Frustrating spins 1 on a centred cube

All 9 sites have spin s = 1. H = Σ J Sᵢ·Sⱼ over 20 bonds:
J = 2 on 1–9, 2–9, 3–9, 4–9, 5–9, 6–9, 8–9
J = 1 on 2–7, 6–7, 7–8
J = x on 1–2, 1–4, 1–6, 2–3, 3–4, 3–8, 4–5, 5–6, 5–8, 7–9
As x rises from 0, bound the first point x* at which the ground state's total spin changes.

Bounds are rounded outwards (lower ones down, upper ones up), and the intercepts and slopes of the states' lines are rounded up. Percentages come from the printed bounds.

Write H = A + xB. For x ≤ 0, Lieb–Mattis applies to the sublattices {1…6,8} and {7,9}, of spins 7×1 = 7 and 2×1 = 2, so S = 5. Let E be the lowest energy with S = 5, and F that of the other 9 sectors. Certified diagonalization (0.5 s) gives, at x = 0:
S | multiplets | energy ≥ | slope ⟨B⟩ ≤
1 | 603 | −12.001 | −1.000
2 | 750 | −13.894 | 0.855
3 | 672 | −15.833 | 2.080
4 | 468 | −17.794 | 5.228
5 | 258 | −19.766 | 9.700
6 | 111 | −16.880 | 8.919
7 | 36 | −13.086 | 8.240
8 | 8 | 0.928 | 9.194
The 2 sectors left out have energy ≥ −10.001.

Split B into solvable pieces, with S(…) summing spins:
  S₁·S(2,4,6) ≥ −1×(3 + 1) = −4; likewise S₃·S(2,4,8) and S₅·S(4,6,8)
  S₇·S₉ ≥ −1×(1 + 1) = −2
So B ≥ −3×4 − 2 = −14. By Weyl, F ≥ −17.794 − 14x while E's state at x = 0 gives E ≤ −19.765 + 9.7x, so x* ≥ 1.971/23.7 ≥ 0.0831.

E and F are concave, so they lie above their chords and below their states' lines ⟨A⟩ + x⟨B⟩. The spin holds while one of E's lines is under F's chords, and has changed once one of F's lines is under E's chords. A coarse scan first finds the spin changed at x = 0.5, so start there.
x = 0.5: E ≥ −15.077 with line −19.404 + 8.658x, and F ≥ −15.997 (S = 3) with line −15.313 − 1.365x.
  −19.765 + 9.7x minus F's chord is −1.971 at 0 and 1.082 at 0.5, so x* ≥ 0.5×1.971/3.053 ≥ 0.322.
  −15.313 − 1.365x minus E's chord is 4.453 at 0 and −0.9185 at 0.5, so x* ≤ 0.5×4.453/5.3715 ≤ 0.415.
x = 0.35: E ≥ −16.428 with line −19.671 + 9.27x, and F ≥ −16.298 (S = 4) with line −17.612 + 3.755x.
  [0, 0.35] is safe: at worst, at 0.35, −16.426 < −16.298.
  −19.671 + 9.27x minus F's chord is −0.1285 at 0.35 and 0.961 at 0.5, so x* ≥ 0.35 + 0.15×0.1285/1.0895 ≥ 0.3676.
  −17.612 + 3.755x minus E's chord is 0.13025 at 0.35 and −0.6575 at 0.5, so x* ≤ 0.35 + 0.15×0.13025/0.78775 ≤ 0.3749.
x = 0.38: E ≥ −16.151 with line −19.6422 + 9.1878x, and F ≥ −16.1868 (S = 4) with line −17.5777 + 3.6606x.
  −19.6422 + 9.1878x minus F's chord is −0.12847 at 0.35 and 0.035964 at 0.38, so x* ≥ 0.35 + 0.03×0.12847/0.164434 ≥ 0.3734.
  −17.5777 + 3.6606x minus E's chord is 0.13151 at 0.35 and −0.035672 at 0.38, so x* ≤ 0.35 + 0.03×0.13151/0.167182 ≤ 0.3736.

So 0.3734 ≤ x* ≤ 0.3736. The width is 0.054% of the lower end, and Weyl's bound reached 22% of that end. To first order in x, S = 4 would cross at (−17.794 + 19.766)/(9.7 − 5.228) ≈ 0.441. Classical spins start to cant near 0.364. Further diagonalization finds a ground state with S = 4 at x = 0.375; S = 3 at x = 0.5; S = 1 at x = 1; S = 0 at x = 1.5, 2 and 3; S = 1 at x = 5 and 10.